Ten spin-polarized electrons in a two-dimensional parabolic dot

N = 10 spin-polarized electrons have H = Σ½(pᵢ² + rᵢ²) + ΣV(rᵢⱼ) on ℝ², in oscillator units, with V = 2/r for each of 45 pair distances r. The ratio of the oscillator length to the effective Bohr radius is thus 2. E is the ground-state energy.

Bounds are rounded outwards (lower ones down, upper ones up), and the constants in the tangent bound in the safe direction. Gaps come from the printed numbers.

Filling shells gives 1 × 1 + 2 × 2 + 3 × 3 + 4 × 4 = 30 for V = 0, of which 29 is internal. Keeping fractions x of the internal kinetic energy and y of the trap leaves 29√(xy).

Tangent: convexity in r² gives 1/r ≥ 3/(2 × 3.2) − r²/(2 × 3.2³). Over 45 pairs that uses 10 × 2/3.2³ ≤ 0.61036 of the trap, so E ≥ 1 + 29√0.38964 + 135/3.2, at least 61.28.

Pairs: give them 0.15 of the kinetic energy and 0.67 of the trap, as 0.3p²/10 + 0.67r²/20 + 2/r each. Its levels are certified to be at least 1.0250 in odd states. So E ≥ 1 + 29√(0.85 × 0.33) + 45 × 1.0250 ≥ 62.48. Giving them everything, as Hall and Post do, yields 59.75.

Onsager: centre a countercharge 10 on the centre of mass, ρ = 0, with surface density ∝ √(4.3² − ρ²). In the plane its potential is at least 7.5π(1 − ρ²/36.98)/4.3, and its self-energy is 30π/4.3. Spreading each electron on a sphere of radius 4.3/√30 costs at most √30/4.3. As field energy is positive, ΣV + 0.59270 × ½Σρᵢ² ≥ 2 × (32.877 − 12.738) up to rounding, so E ≥ 1 + 29√0.40730 + 40.278, at least 59.78.

From above, take the closed-shell determinant at internal frequency Ω. By relative quanta q, with 1/r in units of √(πΩ/2):
q | pairs | ⟨1/r⟩ | product
1 | 185/8 | 1/2 | 11.5625
3 | 65/4 | 3/8 | 6.0938
5 | 45/8 | 5/16 | 1.7578
The sum is 19.4141, so the energy is 1 + 14.5(Ω + 1/Ω) + 48.6639√Ω, and Ω = 0.55 gives E ≤ 71.43.

Relative to the shift 71.43 − 30, the gaps are 24% for the tangent, 22% for pairs and 28% for Onsager, so 62.48 ≤ E ≤ 71.43.

For other N:
N | free | tangent point | tangent bound | radius | Onsager | Ω | upper
5 | 11 | 2.7 | 19.12 | 3.8 | 16.96 | 0.64 | 21.42
9 | 26 | 3.1 | 51.56 | 4.2 | 49.60 | 0.57 | 59.78
11 | 35 | 3.3 | 72.17 | 4.4 | 71.30 | 0.55 | 84.62
20 | 85 | 3.9 | 195.09 | 5.15 | 207.21 | 0.49 | 236.04